Charge transfer with three strictly correlated electrons on 7 sites of a square lattice

A finite lattice model has three electrons, at most one per site. The sites are A (0,0), B (1,0), C (4,0), D (3,1), E (4,1), F (5,1), G (4,2):

  A B     C
        D E F
          G

The gate-screened pair energy 120(1/r − 1/√(r² + 16)) is rounded to w = 91, 57, 33, 27, 16, 14, 11, 9, 8, 7, 5 at squared distances r² = 1, 2, 4, 5, 9, 10, 13, 16, 17, 20, 26. For 0 ≤ x ≤ 0.5 the mean occupations are ρ = A 1 − x, B 1 − x, C 0.1 + x, D 0.5 − x, E 0.1 + x, F 0.1 + x, G 0.2. A plan is a mixture of configurations (lists of occupied sites) with these means, and V(x) is the least mean repulsion of any plan.

The pair energies are
   B  C  D  E  F  G
A 91  9 14  8  5  7
B    16 27 14  8 11
C       57 91 57 33
D          91 33 57
E             91 91
F                57

Lower bounds. For a potential u on the sites, let c be the least of repulsion minus summed u over the 35 configurations. Averaging over a plan gives V(x) ≥ c + Σ u_i ρ_i(x), a line of slope u_C + u_E + u_F − u_A − u_B − u_D. Each u below is optimal at the stated x, and a configuration that attains c is in brackets.
1. At x = 0, u = (64, 80, 12, 28, 9, 0, 5) has c = 116 − 156 = −40 (ABC) and Σuρ = 161.1 − 151x, so V ≥ 121.1 − 151x.
2. At x = 0.5, u = (22, 32, 27, 8, 59, 22, 0) has c = 113 − 113 = 0 (ABE) and Σuρ = 68.8 + 46x, so V ≥ 68.8 + 46x.
3. Lines 1 and 2 cross at x ≈ 0.27, where u = (56, 67, 33, 15, 30, 21, 0) has c = 116 − 156 = −40 (ABC) and Σuρ = 138.9 − 54x, so V ≥ 98.9 − 54x.
4. Lines 1 and 3 cross at x ≈ 0.23, where u = (61, 77, 12, 25, 9, 0, 5) has c = 116 − 150 = −34 (ABC) and Σuρ = 153.6 − 142x, so V ≥ 119.6 − 142x.
5. Lines 2 and 3 cross at x ≈ 0.30, where u = (21, 32, 27, 9, 59, 21, 0) has c = 113 − 112 = 1 (ABE) and Σuρ = 68.2 + 45x, so V ≥ 69.2 + 45x.
6. Lines 1 and 4 cross at x ≈ 0.17, where u = (64, 80, 15, 31, 12, 0, 8) has c = 116 − 159 = −43 (ABC) and Σuρ = 163.8 − 148x, so V ≥ 120.8 − 148x.
7. Lines 3 and 4 cross at x ≈ 0.24, where u = (56, 72, 33, 20, 30, 21, 0) has c = 116 − 161 = −45 (ABC) and Σuρ = 146.4 − 64x, so V ≥ 101.4 − 64x.

Upper bounds. At both ends, and wherever the highest line changes, a plan attains it:
x = 0: 0.5 ABD + 0.2 ABG + 0.1 ABC + 0.1 ABE + 0.1 ABF costs 0.5·132 + 0.2·109 + 0.1·116 + 0.1·113 + 0.1·104 = 121.1.
Lines 1 and 6, x = 0.3/3 = 0.1: 0.2 ABC + 0.2 ABD + 0.2 ABE + 0.2 ABG + 0.1 ADF + 0.1 BDF costs 0.2·116 + 0.2·132 + 0.2·113 + 0.2·109 + 0.1·52 + 0.1·68 = 106.
Lines 6 and 4, x = 1.2/6 = 0.2: 0.3 ABE + 0.2 ABC + 0.2 ADF + 0.1 ABG + 0.1 BCG + 0.1 BDF costs 0.3·113 + 0.2·116 + 0.2·52 + 0.1·109 + 0.1·60 + 0.1·68 = 91.2.
Lines 4 and 7, x = 18.2/78 = 7/30: 1/3 ABE + 7/30 ADF + 0.2 BCG + 2/15 ABC + 1/15 ABF + 1/30 BDF costs (1/3)·113 + (7/30)·52 + 0.2·60 + (2/15)·116 + (1/15)·104 + (1/30)·68 = 1297/15.
Lines 7 and 3, x = 2.5/10 = 0.25: 0.35 ABE + 0.25 ADF + 0.2 BCG + 0.1 ABC + 0.05 ABF + 0.05 BCF costs 0.35·113 + 0.25·52 + 0.2·60 + 0.1·116 + 0.05·104 + 0.05·81 = 85.4.
Lines 3 and 5, x = 29.7/99 = 0.3: 0.4 ABE + 0.2 ADF + 0.2 BCF + 0.1 ACG + 0.1 BCG costs 0.4·113 + 0.2·52 + 0.2·81 + 0.1·49 + 0.1·60 = 82.7.
Lines 5 and 2, x = 0.4: 0.2 ABE + 0.2 ACG + 0.2 BCF + 0.2 BEF + 0.1 ACE + 0.1 ADF costs 0.2·113 + 0.2·49 + 0.2·81 + 0.2·113 + 0.1·108 + 0.1·52 = 87.2.
x = 0.5: 0.4 BEF + 0.2 ACE + 0.2 ACG + 0.1 ACF + 0.1 BCF costs 0.4·113 + 0.2·108 + 0.2·49 + 0.1·71 + 0.1·81 = 91.8.
Mixing neighbouring plans attains it in between, so V is exact throughout. Its greatest sag below its end-to-end chord is 21.05, and relative to that the largest gap was 17% with 2 lines, 2.7% with 3, 0.95% with 4 or 5 and 0.70% with 6.

At a kink two potentials are optimal, so their difference stops a combination of counts n from fluctuating:
x | slope | in every optimal plan
0.1 | −151 → −148 | n(ABF) = 2
0.2 | −148 → −142 | n(F) − n(D) = 0
7/30 | −142 → −64 | n(CEF) = 1
0.25 | −64 → −54 | n(BD) = 1
0.3 | −54 → 45 | 64n(E) + 35n(FG) + 29n(CD) = 64, and also n(CDE) = 1
0.4 | 45 → 46 | n(AF) − n(D) = 1
For any bias b between −54 and 45, V(x) − bx is least at x = 0.3.